When does the tail 1/r⁶ − 1/r⁹ outside a hard core first bind in four dimensions, ℓ = 0? Pointwise and averaged bounds

Take H = −∇² − g v(r) (ħ = 1, mass ½) in the continuum in four dimensions, with v(r) = 1/r⁶ − 1/r⁹ outside a hard core at r = 1, where the wavefunction vanishes. Bound states with ℓ = 0 appear at g = g₁, g₂, …. Write the radial function at zero energy as f/r², and bound g₁ by iterating from f₀ = 1. Compare the start 1 − 1/r⁴, and the case of ℓ = 1.

Bounds are rounded outwards (lower ones down, upper ones up), and Temple's parameter ρ is rounded down. Errors and gaps come from the printed numbers.

Let h = Gf be the bounded solution of −h″ + h′/r = v f with h(1) = 0. G has a positive kernel and eigenvalues 1/gⱼ, so g₁ lies between the extremes of f/Gf for any positive f (Collatz–Wielandt). Put fₙ₊₁ = Gfₙ.

v f₀ = 1/r⁶ − 1/r⁹
f₁ = 13/504 − 1/(24r⁴) + 1/(63r⁷)
f₀/f₁ has its minimum 1/(13/504) = 504/13 ≈ 38.769 at r = ∞, and diverges at r = 1. Indeed f₀ − (504/13)f₁ = z⁴(21 − 8z³)/13 ≥ 0, with z = 1/r.
v f₁ = 13/(504r⁶) − 13/(504r⁹) − 1/(24r¹⁰) + 29/(504r¹³) − 1/(63r¹⁶)
f₂ = 172901/363242880 − 13/(12096r⁴) + 13/(31752r⁷) + 1/(1920r⁸) − 29/(72072r¹¹) + 1/(14112r¹⁴)
f₁/f₂ has its minimum (13/504)/(172901/363242880) = 9369360/172901 ≈ 54.189 at r = ∞, and has its maximum, from the slopes, (1/18)/(59/84240) = 4680/59 ≈ 79.322 at r = 1. Indeed f₁ − (9369360/172901)f₂ = z⁴(1 − z)(160461 + 160461z + 160461z² + 99333z³ − 173940z⁴ − 173940z⁵ − 173940z⁶ + 37180z⁷ + 37180z⁸ + 37180z⁹)/9682456 ≥ 0, with z = 1/r. Then f₃ and f₄ are found in the same way, but not written out.

G is symmetric, so aᵢ₊ⱼ = ∫₁^∞ v fᵢ fⱼ dr/r depends only on i + j, and each aₖ/aₖ₊₁ is a Rayleigh quotient above g₁.
a₀ = 1/6 − 1/9 = 1/18 ≈ 0.05555556
a₁ = 13/3024 − 13/4536 − 1/240 + 29/6552 − 1/1008 = 59/84240 ≈ 0.0007003799, a₀/a₁ = 4680/59 ≈ 79.32203
a₂ = 7039/638487360 ≈ 0.00001102449, a₁/a₂ = 5813388/91507 ≈ 63.52943
a₃ ≈ 1.79147436×10⁻⁷, a₂/a₃ ≈ 61.53866
a₄ ≈ 2.92941244×10⁻⁹, a₃/a₄ ≈ 61.15473

Temple's inequality needs a number ρ ≤ g₂. Here Tr G = ∫₁^∞ r v (1 − 1/r²) dr/2 = 13/504 ≈ 0.025794, so g₁ ≤ a₁/a₂ ≤ 63.53 gives g₂ ≥ 1/(13/504 − 1/63.53) ≥ 99.4. With ρ = 99.4, g₁ ≥ (ρaₖ₊₁ − aₖ)/(ρaₖ₊₂ − aₖ₊₁) if the numerator is positive, and k = 0 gives about 0.0140622/0.000395455. The row for fₙ gives the extremes of fₙ₋₁/fₙ, and then Temple's lower and Rayleigh's upper bound from the unrounded moments up to a₂ₙ, each pair with its relative gap.

iterate | least ratio | greatest | gap/g₁ | Temple | Rayleigh | gap/g₁
f₁ | 38.7 | none | open | 35.5 | 63.6 | 46%
f₂ | 54.1 | 79.4 | 41% | 60.54 | 61.16 | 1.0%
f₃ | 59.1 | 63.6 | 7.4% | 61.024 | 61.0536 | 0.048%
f₄ | 60.58 | 61.54 | 1.6% | 61.0468 | 61.04835 | 0.0025%

A validated node count gives 61.048055 < g₁ < 61.048056, and g₂ ≈ 265.7. Measured from the middle of that interval, the last step divided the least ratio's error by 4.2 and Rayleigh's by 19. Knowing g₂ ≥ 265 would raise Temple's bound at f₂ to 61.0395, and cut its error from 0.83% to 0.014%.

Starting instead from f₀ = 1 − 1/r⁴:
v f₀ = 1/r⁶ − 1/r⁹ − 1/r¹⁰ + 1/r¹³
f₁ = 14621/720720 − 1/(24r⁴) + 1/(63r⁷) + 1/(80r⁸) − 1/(143r¹¹)
f₀/f₁ has its minimum 1/(14621/720720) = 720720/14621 ≈ 49.293 at r = ∞, and has its maximum, from the slopes, 4/(19/585) = 2340/19 ≈ 123.16 at r = 1. Indeed f₀ − (720720/14621)f₁ = z⁴(1 − z)(15409 + 15409z + 15409z² + 3969z³ − 5040z⁴ − 5040z⁵ − 5040z⁶)/14621 ≥ 0, with z = 1/r. Then f₂ is found in the same way, but not written out.
a₀ = 1/6 − 1/9 − 1/5 + 2/13 + 1/14 − 1/17 = 1532/69615 ≈ 0.02200675
a₁ = 227873/651596400 ≈ 0.0003497149, a₀/a₁ = 14339520/227873 ≈ 62.92768
a₂ ≈ 5.692584×10⁻⁶, a₁/a₂ ≈ 61.43343
So a₁/a₂ gives g₁ ≤ 61.44, an error of 0.64% instead of 4.2%, and f₁/f₂ lies between 57.7 and 66.3, a gap of 14% instead of 41%.

For ℓ = 1, the radial function is f/r³, −h″ + 3h′/r = v f with h(1) = 0, and aᵢ₊ⱼ = ∫₁^∞ v fᵢ fⱼ dr/r³. From f₀ = 1:
v f₀ = 1/r⁶ − 1/r⁹
f₁ = 45/2464 − 1/(32r⁴) + 1/(77r⁷)
f₀/f₁ has its minimum 1/(45/2464) = 2464/45 ≈ 54.756 at r = ∞, and diverges at r = 1. Indeed f₀ − (2464/45)f₁ = z⁴(77 − 32z³)/45 ≥ 0, with z = 1/r.
v f₁ = 45/(2464r⁶) − 45/(2464r⁹) − 1/(32r¹⁰) + 109/(2464r¹³) − 1/(77r¹⁶)
f₂ = 2789/12418560 − 45/(78848r⁴) + 45/(189728r⁷) + 1/(3072r⁸) − 109/(406560r¹¹) + 1/(19404r¹⁴)
f₁/f₂ has its minimum (45/2464)/(2789/12418560) = 226800/2789 ≈ 81.319 at r = ∞, and has its maximum, from the slopes, (3/88)/(343/1393920) = 47520/343 ≈ 138.54 at r = 1.
a₀ = 1/8 − 1/11 = 3/88 ≈ 0.03409091
a₁ = 45/19712 − 45/27104 − 1/384 + 109/36960 − 1/1386 = 343/1393920 ≈ 0.0002460686, a₀/a₁ = 47520/343 ≈ 138.5423
a₂ = 24331/10358374400 ≈ 2.348921×10⁻⁶, a₁/a₂ = 22939840/218979 ≈ 104.7582
a₃ ≈ 2.3547692×10⁻⁸, a₂/a₃ ≈ 99.75163
a₄ ≈ 2.3886585×10⁻¹⁰, a₃/a₄ ≈ 98.58124
Tr G² = 4513/39029760 ≈ 0.00011563 and g₁ ≤ a₁/a₂ ≤ 104.76 allow ρ = 201. Temple's quotient at f₂ is about (2.38417×10⁻⁶)/(2.44643×10⁻⁸), so the moments give 97.45 ≤ g₁ ≤ 98.59, while f₁/f₂ lies between 81.3 and 138.6. These gaps are 1.2% and 58% of the node count's g₁ ≈ 98.15.